Casimir bounds for spins 1/2 on a trivalent cage of 4 triangles, 3 pentagons and 3 heptagons

All 16 sites have spin s = 1/2. H = Σ J Sᵢ·Sⱼ over 24 bonds:
J = 1 on the path 1–2–…–16, 1–3, 1–6, 2–11, 4–14, 5–16, 7–9, 8–16, 10–12, 13–15
Bound E₀, the lowest of its 65,536 energies, by splitting H into solvable pieces.

Bounds are rounded outwards (lower ones down, upper ones up). Gaps, the slack and its shares come from the printed numbers.

If H is a sum of pieces, E₀ is at least the sum of their lowest eigenvalues. S(A) sums the spins on the sites A, so S(A)² = Σ s(s+1) + 2Σ Sᵢ·Sⱼ. Two such spins of sizes a and b, coupled to c (written a ⊗ b → c), have S(A)·S(B) = [c(c+1) − a(a+1) − b(b+1)]/2. Images are under the 6 symmetries generated by (1 3)(4 6)(7 14)(8 15)(9 13)(10 12) and (1 7)(2 9)(3 8)(4 16)(10 11)(14 15).

Minimizing each bond, E₀ ≥ −24×(1/2)×(1/2 + 1) = −18. That would need S₁·S(2,3,6) = −3×0.75 = −2.25, below its minimum −1.25.

A star is a site with some of its neighbours. A linear program shares the couplings among stars:
  0.5 S₁·S(2,3,6) ≥ −0.5×(1/2)×(3/2 + 1) = −0.625 [6 images]
  0.5 S₂·S(1,3,11) ≥ −0.5×(1/2)×(3/2 + 1) = −0.625; likewise S₉·S(7,8,10) and S₁₃·S(12,14,15)
  0.5 S₄·S(3,5,14) ≥ −0.5×(1/2)×(3/2 + 1) = −0.625; likewise S₆·S(1,5,7) and S₁₆·S(5,8,15)
  0.5 S₅·S(4,6,16) ≥ −0.5×(1/2)×(3/2 + 1) = −0.625
  0.5 S₁₀·S(9,11,12) ≥ −0.5×(1/2)×(3/2 + 1) = −0.625; likewise S₁₁·S(2,10,12) and S₁₂·S(10,11,13)
Pairs in several pieces get their full J: 2×0.5 = 1 on 1–2, 1–3, 1–6, 2–11, 4–5, 10–11 (and pairs equivalent by symmetry). So E₀ ≥ −6×0.625 − 3×0.625 − 3×0.625 − 0.625 − 3×0.625 = −10. No weights do better: ⟨Sᵢ·Sⱼ⟩ = −0.25 on 1–2, 2–3, 7–9, 8–9, 10–11, 10–12, 11–12, 13–14, 13–15; −7/12 on 1–3, 7–8, 14–15; −5/12 on 1–6, 3–4, 4–5, 4–14, 5–6, 5–16, 6–7, 8–16, 15–16; −0.75 on 2–11, 9–10, 12–13 obeys all such inequalities at this energy. But it makes S(1,2,3)² = 2.25 + 2×(−2×0.25 − 7/12) = 1/12, below its minimum 0.75.

Adding triangles:
  S₄·S(3,5,14) ≥ −(1/2)×(3/2 + 1) = −1.25; likewise S₆·S(1,5,7) and S₁₆·S(5,8,15)
  0.5 S(1,2,3)² ≥ 0.5×(1/2)×(3/2) = 0.375; likewise S(7,8,9)² and S(13,14,15)²
  0.5 S₁₀·S(9,11) ≥ −0.5×(1/2)×(1 + 1) = −0.5; likewise S₁₀·S(9,12), S₁₁·S(2,10), S₁₁·S(2,12), S₁₂·S(10,13) and S₁₂·S(11,13)
Pairs in several pieces get their full J: 2×0.5 = 1 on 2–11, 10–11 (and pairs equivalent by symmetry). Subtract the squares' s(s+1) terms, 4.5×0.75 = 3.375. So E₀ ≥ −3×1.25 + 3×0.375 − 6×0.5 − 3.375 = −9.

S(A)², S(B)² and S(A)·S(B) commute, so mixed pieces are solvable too, bonded or not:
  −(1/18) S₅·S(1,3,4,14,15) + (1/24) S(1,3,4,14,15)² is least at 1/2 ⊗ 1/2 → 1: −(1/18)×(1/4) + (1/24)×(3/4) = 5/288 [3 images]
  −(1/12) S(1,3)·S(4,5,14) + (1/48) S(1,3)² + (1/36) S(4,5,14)² is least at 1 ⊗ 3/2 → 5/2: −(1/12)×(3/2) + (1/48)×2 + (1/36)×(15/4) = 1/48 [6 images]
  −(1/4) S(1,3)·S(2,11) + (1/8) S(2,11)² is least at 1 ⊗ 1 → 2: −(1/4)×1 + (1/8)×2 = 0 [3 images]
  (3/4) S₂·S(1,3,11) + (1/8) S(1,3,11)² is least at 1/2 ⊗ 3/2 → 1: (3/4)×(−5/4) + (1/8)×(15/4) = −15/32 [3 images]
  (17/18) S₄·S(3,5,14) + (1/9) S(3,5,14)² is least at 1/2 ⊗ 3/2 → 1: (17/18)×(−5/4) + (1/9)×(15/4) = −55/72 [3 images]
  (1/4) S(1,2,3)² ≥ (1/4)×(1/2)×(3/2) = 3/16; likewise S(7,8,9)² and S(13,14,15)²
  (1/2) S(10,11,12)² ≥ (1/2)×(1/2)×(3/2) = 3/8
  −(5/36) S₁·S₇ ≥ −(5/36)×(1/2)×(1/2) = −5/144; likewise S₃·S₁₄ and S₈·S₁₅
  −(1/12) S₁·S₁₅ ≥ −(1/12)×(1/2)×(1/2) = −1/48; likewise S₃·S₈ and S₇·S₁₄
Pairs in several pieces get their full J: 3/4 + 1/2 − 1/4 = 1 on 1–2; 1/2 + 1/4 + 2×1/12 + 2×1/24 = 1 on 1–3; 1/12 − 1/12 = 0 on 1–4, 1–8, 1–15; 2/9 + 1/18 − 2×1/18 − 2×1/12 = 0 on 1–5; 17/18 + 1/12 + 1/18 − 1/12 = 1 on 1–6; 2/9 + 1/12 − 2×1/12 − 5/36 = 0 on 1–7; 1/4 − 1/4 = 0 on 1–11; 3/4 + 1/4 = 1 on 2–11; 17/18 + 2×1/18 − 1/18 = 1 on 4–5 (and pairs equivalent by symmetry). Subtract the squares' s(s+1) terms, 8×(3/4) = 6. So E₀ ≥ 3×5/288 + 6×1/48 − 3×15/32 − 3×55/72 + 3×3/16 + 3/8 − 3×5/144 − 3×1/48 − 6 = −35/4.

Any state's mean energy bounds E₀ from above. A collinear state with 2, 4, 6, 8, 9, 12, 15 down frustrates 1–3, 5–16, 8–9, 10–11, 13–14 and gives −19×0.25 + 5×0.25 = −3.5. In a coupled state Sᵢ acts as gᵢS(A) (projection theorem), with g = 1 at first. Joining A to B adds the energy K times the product S(A)·S(B), where K = Σ J gᵢgⱼ over the bonds between them:
  Align S(1,7) to 1: g = 1/2.
  Align S(3,8) to 1: g = 1/2.
  Align S(4,16) to 1: g = 1/2.
  S(1,7) with S₆, 1 ⊗ 1/2 → 1/2: product (0.75 − 2 − 0.75)/2 = −1, K = 2×1×(1/2) = 1, energy −1; g scales by (2 − 1)/0.75 = 4/3 and −1/3.
  S₉ with S₁₀, 1/2 ⊗ 1/2 → 0: product (0 − 0.75 − 0.75)/2 = −0.75, K = 1, energy −0.75.
  S₂ with S₁₁, 1/2 ⊗ 1/2 → 0: product (0 − 0.75 − 0.75)/2 = −0.75, K = 1, energy −0.75.
  S₁₂ with S₁₃, 1/2 ⊗ 1/2 → 0: product (0 − 0.75 − 0.75)/2 = −0.75, K = 1, energy −0.75.
  S₁₄ with S₁₅, 1/2 ⊗ 1/2 → 0: product (0 − 0.75 − 0.75)/2 = −0.75, K = 1, energy −0.75.
  S(4,16) with S₅, 1 ⊗ 1/2 → 1/2: product (0.75 − 2 − 0.75)/2 = −1, K = 2×1×(1/2) = 1, energy −1; g scales by (2 − 1)/0.75 = 4/3 and −1/3.
  S(3,8) with S(4,5,16), 1 ⊗ 1/2 → 1/2: product (0.75 − 2 − 0.75)/2 = −1, K = 2×1×(1/2)×(2/3) = 2/3, energy −2/3; g scales by (2 − 1)/0.75 = 4/3 and −1/3.
  S(1,6,7) with S(3,4,5,8,16), 1/2 ⊗ 1/2 → 0: product (0 − 0.75 − 0.75)/2 = −0.75, K = 2×1×(2/3)×(2/3) + 1×(−1/3)×(1/9) = 23/27, energy −23/36.
So E₀ ≤ −2×1 − 4×0.75 − 2/3 − 23/36 = −227/36, with S = 0.

method | certified E₀ | relative gap to −7.1252
24 bonds | ≥ −18.0000 | 153%
+ 64 stars | ≥ −10.0000 | 40%
+ 4 triangles | ≥ −9.0000 | 26%
28 pieces as above | ≥ −8.7500 | 23%
best mixed pieces found on pairs, ≤ 6 connected sites, stars or bicliques (0.1 s) | ≥ −8.5404 | 20%
SDP, ⟨O†O⟩ ≥ 0 for O linear in the spins (26 moments, <0.1 s) | ≥ −12.2119 | 71%
SDP, O quadratic (978 moments, 2 s) | ≥ −7.5614 | 6.1%
collinear | ≤ −3.5000 | 51%
coupled | ≤ −6.3055 | 12%
matrix-product state (70 multiplets kept, S = 0, 1 s) | ≤ −7.1252 | 0

Uncertified ⟨Sᵢ·Sⱼ⟩, averaged over images, in the matrix-product state (coupled state in brackets): −0.085 (0.000) on 1–2, −0.458 (−0.472) on 1–3, −0.331 (−0.278) on 1–6, −0.635 (−0.750) on 2–11, −0.289 (−0.324) on 4–5, −0.161 (0.000) on 10–11. The last split's slack, −7.1252 + 8.75 = 1.6248, divides among its pieces by how far their means in that state (from unrounded correlations) exceed their minima:
piece | mean | minimum | share with images
(17/18) S₄·S(3,5,14) + (1/9) S(3,5,14)² | −0.618 | −55/72 | 27%
0.5 S(10,11,12)² | 0.64 | 0.375 | 16%
−(1/12) S(1,3)·S(4,5,14) + (1/48) S(1,3)² + (1/36) S(4,5,14)² | 0.056 | 1/48 | 13%
0.25 S(1,2,3)² | 0.248 | 0.1875 | 11%
0.75 S₂·S(1,3,11) + 0.125 S(1,3,11)² | −0.411 | −15/32 | 11%
−0.25 S(1,3)·S(2,11) + 0.125 S(2,11)² | 0.045 | 0 | 8%
−(1/18) S₅·S(1,3,4,14,15) + (1/24) S(1,3,4,14,15)² | 0.053 | 5/288 | 7%
−(5/36) S₁·S₇ | −0.014 | −5/144 | 4%
−(1/12) S₁·S₁₅ | −0.004 | −1/48 | 3%